20 + 12 unequal charges on the sphere S² with the logarithmic repulsion −ln r

32 classical particles lie on the unit sphere in ℝ³: 20 of kind A with charge q = 1 and 12 of kind B with charge q = 4. A pair at chord distance r has the energy qq′ times −ln r. Enclose the lowest total energy E₀.

Bounds are rounded outwards (lower ones down, upper ones up). Unless stated otherwise, gaps come from the printed bounds.

With t = x·y = 1 − r²/2, two unit charges have f(t) = −½ ln(2 − 2t). The zonal polynomials of S² are P₁ = t, P₂ = (3t² − 1)/2, P₃ = (5t³ − 3t)/2, P₄ = (35t⁴ − 30t² + 3)/8, … By the addition theorem, Σ_ij z_i z_j P_k(t_ij) ≥ 0 for any weights z.

First take z = q. Then any h = Σ c_k P_k ≤ f with c₁, c₂, … ≥ 0 gives E₀ ≥ [4624c₀ − 212h(1)]/2, as Σq = 68 and Σq² = 212. That is the Delsarte–Yudin problem for M = 1156/53 ≈ 21.811 equal particles. If their low multipoles vanished, a particle's partners would have Σ t^j = M⟨t^j⟩ − 1, with the uniform average ⟨t^j⟩, that is −1, 6.2704, −1, 3.3623, −1, 2.1159, … The best h of degree m touches f at the nodes t of their Gauss or Radau rule, with weights w, and proves 106 Σ w f. The table skips some m, and uses the unrounded t and w.
m | t (w) | f(t) | lower bound
1 | −0.048 (20.81) | −0.3700 | −817
2 | −1 (5.16), 0.266 (15.65) | −0.6931, −0.1919 | −697.7
3 | −0.603 (10.25), 0.491 (10.56) | −0.5825, −0.009199 | −643.3
4 | −1 (2.25), −0.340 (10.42), 0.588 (8.14) | −0.6931, −0.4929, 0.09706 | −625.8
5 | −0.796 (5.48), −0.090 (8.93), 0.652 (6.4) | −0.6394, −0.3897, 0.1815 | −617.58
7 | −0.916 (2.42), −0.536 (5.76), 0.080 (7.18), 0.683 (5.45) | −0.6716, −0.5610, −0.3050, 0.2280 | −614.95

A single h touches f at the same t for all pairs, whatever their charges. Instead give pairs of the kinds a and b their own h_ab = c_ab + Σ G_k[a, b] P_k ≤ f. If the matrices G_k are positive semidefinite, each multipole term T_k = ½ Σ_ij q_i q_j G_k[a_i, a_j] P_k(t_ij) is nonnegative, and E is a constant plus Σ_pairs qq′(f − h_ab) + Σ T_k. A certificate of degree 4, checked in interval arithmetic, is
h_AA = −0.23024 + 0.6746 P₁ + 0.2996 P₂ + 0.1546 P₃ + 0.0666 P₄
h_AB = −0.23125 + 0.6554 P₁ + 0.2743 P₂ + 0.1232 P₃ + 0.0423 P₄
h_BB = −0.23555 + 0.6368 P₁ + 0.2512 P₂ + 0.0996 P₃ + 0.0276 P₄
The G_k pass an exact positivity test, with determinants 3.6×10⁻⁵, 1.9×10⁻⁵, 0.00022, 4.9×10⁻⁵. The constant is qq′c_ab for each pair, less ½q² Σ_k G_k[a, a] for each particle:
E₀ ≥ 190 × (−0.23024) + 960 × (−0.23125) + 1056 × (−0.23555) − 10 × 1.1954 − 96 × 1.0152 = −623.8996.

Semidefinite programs give the best certificates. The middle columns are the dual optimum's nearest shell with at least 0.05 partners, as t (partners), and are uncertified.
degree | A around A | A around B | B around B | lower bound | seconds
1 | 0.017 (19) | −0.029 (20) | −0.077 (11) | −816 | 0.07
2 | 0.356 (15.27) | 0.292 (14.58) | 0.223 (8.42) | −696.9 | 0.1
4 | 0.712 (9.79) | 0.62 (6.52) | 0.52 (4.9) | −623.82 | 0.2
7 | 0.865 (4.99) | 0.724 (4.04) | 0.576 (3.99) | −610.33 | 0.3
10 | 0.891 (2.7) | 0.754 (4.43) | 0.576 (3.36) | −608.992 | 0.5
16 | 0.896 (2.2) | 0.765 (4.29) | 0.588 (2.91) | −608.618 | 1.0
24 | 0.897 (2.09) | 0.765 (4.41) | 0.587 (2.84) | −608.616 | 1.7

The best of 800 numerical descents (point group C1) has its nearest pairs in these ranges (up to four in a row).
pairs | t (partners) | energy of all such pairs
A around A | 0.91 to 0.86 (2), 0.7 to 0.08 (7), −0.02 to −1 (10) | −45.79328
A around B | 0.79 to 0.71 (4.5), 0.52 to 0.32 (2.75), 0.23 to −0.16 (4.92), −0.23 to −0.51 (3.5) | −225.30195
B around B | 0.61 to 0.54 (2.67), 0.3 to 0.14 (2.33), −0.11 to −0.21 (1.67), −0.29 to −0.33 (0.67) | −337.37166
So −608.616 ≤ E₀ ≤ −608.466. Relative to the correlation energy (the 182.4 saved over random positions), the gap is 3.6% with a single h of degree 7, and with matrices 114% at degree 1, 48% at 2, 8.4% at 4, 1.0% at 7, 0.29% at 10, 0.083% at 16 and 0.082% at 24.

From unrounded values, the last gap comes from f − h on AB pairs (23%), f − h on BB pairs (10%), T₇ (10%), T₈ (7%) and other terms, each no larger (50% in all). In the degree-24 certificate, the top eigenvectors of G₁, G₂, …, times the charges, weight a B 3.82, 3.48, 2.98, 2.37, 1.68, 0.94, 0.22, −0.45 times as much as an A, against the charge ratio 4.